Certified correlations of the spin-(1, ½) Heisenberg chain with single-ion anisotropy

Each cell n ∈ ℤ has spins aₙ and bₙ of lengths 1 and ½ (ħ = 1), and

H = Σₙ [aₙ·bₙ + bₙ·aₙ₊₁ + (aᶻₙ)²].

Bound the mean of O = (aᶻₙ)², averaged over n, in every ground state, and then other correlations.

Bounds, including those on probabilities, are rounded outwards (lower ones down, upper ones up). Widths and probabilities come from the printed bounds.

The spectrum of O runs from 0 to 1. A matrix-product state of bond dimension χ = 48 has energy at most U = −1.0126 per cell. A ground state of H is a trial state for H + tΣₙO, so if that operator's energy is at least L(t), then t⟨O⟩ ≥ L(t) − U.

For t = 2, that operator is the sum of the translates of

K = a₁·b₁ + b₁·a₂ + 1.5 (aᶻ₁)² + 1.5 (aᶻ₂)².

The sectors of K begin at −0.658 for total Sᶻ = ±½, 1 for ±3/2 and 4 for ±5/2. The lowest is a root of 2λ³ − 8λ² + 3λ + 6. So ⟨O⟩ ≥ (−0.658 + 1.0126)/2 ≥ 0.177.

For t = −1, take

K = a₁·b₁ + b₁·a₂.

The sectors of K begin at −1.5 for total Sᶻ = ±½, −1.5 for ±3/2 and 1 for ±5/2. So ⟨O⟩ ≤ (−1.5 + 1.0126)/(−1) ≤ 0.488.

Averaged over translations, any state's density matrix on the consecutive sites a₁, b₁, a₂, b₂, a₃, b₃, a₄ (written a₁…a₄) has equal marginals on its first and last five spins. Minimizing the energy over all such matrices, at round values of t picked with hindsight from the optimization below, gives:

t | L(t) | ⟨O⟩
−1 | −1.457 | ≤ 0.445
−0.5 | −1.227 | ≤ 0.429
−0.2 | −1.1097 | ≤ 0.486
0.2 | −0.9738 | ≥ 0.194
0.5 | −0.886 | ≥ 0.253
1 | −0.760 | ≥ 0.252

With t optimized for each side, and shown rounded, the interval closes as follows. Each row rests on separate certificates, which are not printed. Widths are fractions of the operator's spectral range.

best cluster tried of each length, by L(0) | L(0) | best t (lower, upper) | ⟨O⟩ | width | time
a₁b₁a₂ | −1.125 | 1.7, −1.0 | 0.178 to 0.488 | 31% | 0.08 s
a₁…b₂ | −1.125 | 1.7, −1.0 | 0.178 to 0.488 | 31% | 0.1 s
b₁…b₃ | −1.075 | 1.1, −0.84 | 0.229 to 0.477 | 25% | 0.2 s
a₁…b₃ | −1.050 | 0.82, −0.69 | 0.246 to 0.439 | 19% | 0.4 s
a₁…a₄ | −1.039 | 0.679, −0.579 | 0.258 to 0.428 | 17% | 3 s

Without any U, a₁…a₄ allows 0 to 1; with U = −0.618 (χ = 1), 0.063 to 0.838; with U = −0.982 (χ = 2), 0.222 to 0.471; with U = −1.0074 (χ = 4), 0.251 to 0.436.

The same method bounds other means. The last two columns, from the density matrix that gives L(0) and from the trial state, are uncertified.

operator | spectral range | proved on a₁…a₄ | width | at L(0) | trial state
aₙ·bₙ | 1.5 | −0.793 to −0.572 | 15% | −0.689 | −0.680
(aᶻₙ)² | 1 | 0.258 to 0.428 | 17% | 0.340 | 0.347
aᶻₙbᶻₙ | 1 | −0.172 to −0.083 | 8.9% | −0.128 | −0.128
aˣₙbˣₙ + aʸₙbʸₙ | 1.414 | −0.630 to −0.474 | 11% | −0.561 | −0.552
aᶻₙaᶻₙ₊₁ | 2 | −0.075 to 0.033 | 5.4% | −0.021 | −0.007
aˣₙaˣₙ₊₁ + aʸₙaʸₙ₊₁ | 2.828 | 0.585 to 0.939 | 13% | 0.786 | 0.736
bᶻₙbᶻₙ₊₁ | 0.5 | −0.034 to 0.048 | 16% | 0.007 | 0.008
bˣₙbˣₙ₊₁ + bʸₙbʸₙ₊₁ | 1 | 0.135 to 0.238 | 10% | 0.190 | 0.179
aᶻₙbᶻₙ₊₁ | 1 | −0.061 to 0.051 | 11% | −0.006 | −0.005

These averages over n have consequences. The spins aₙ and bₙ are entangled for at least some n, as −0.572 < −0.5, the limit for separable states. The spin aₙ has z component 0 with mean probability 57.2 to 74.2%. The signs of ⟨aᶻₙaᶻₙ₊₁⟩, ⟨bᶻₙbᶻₙ₊₁⟩ and ⟨aᶻₙbᶻₙ₊₁⟩ stay open.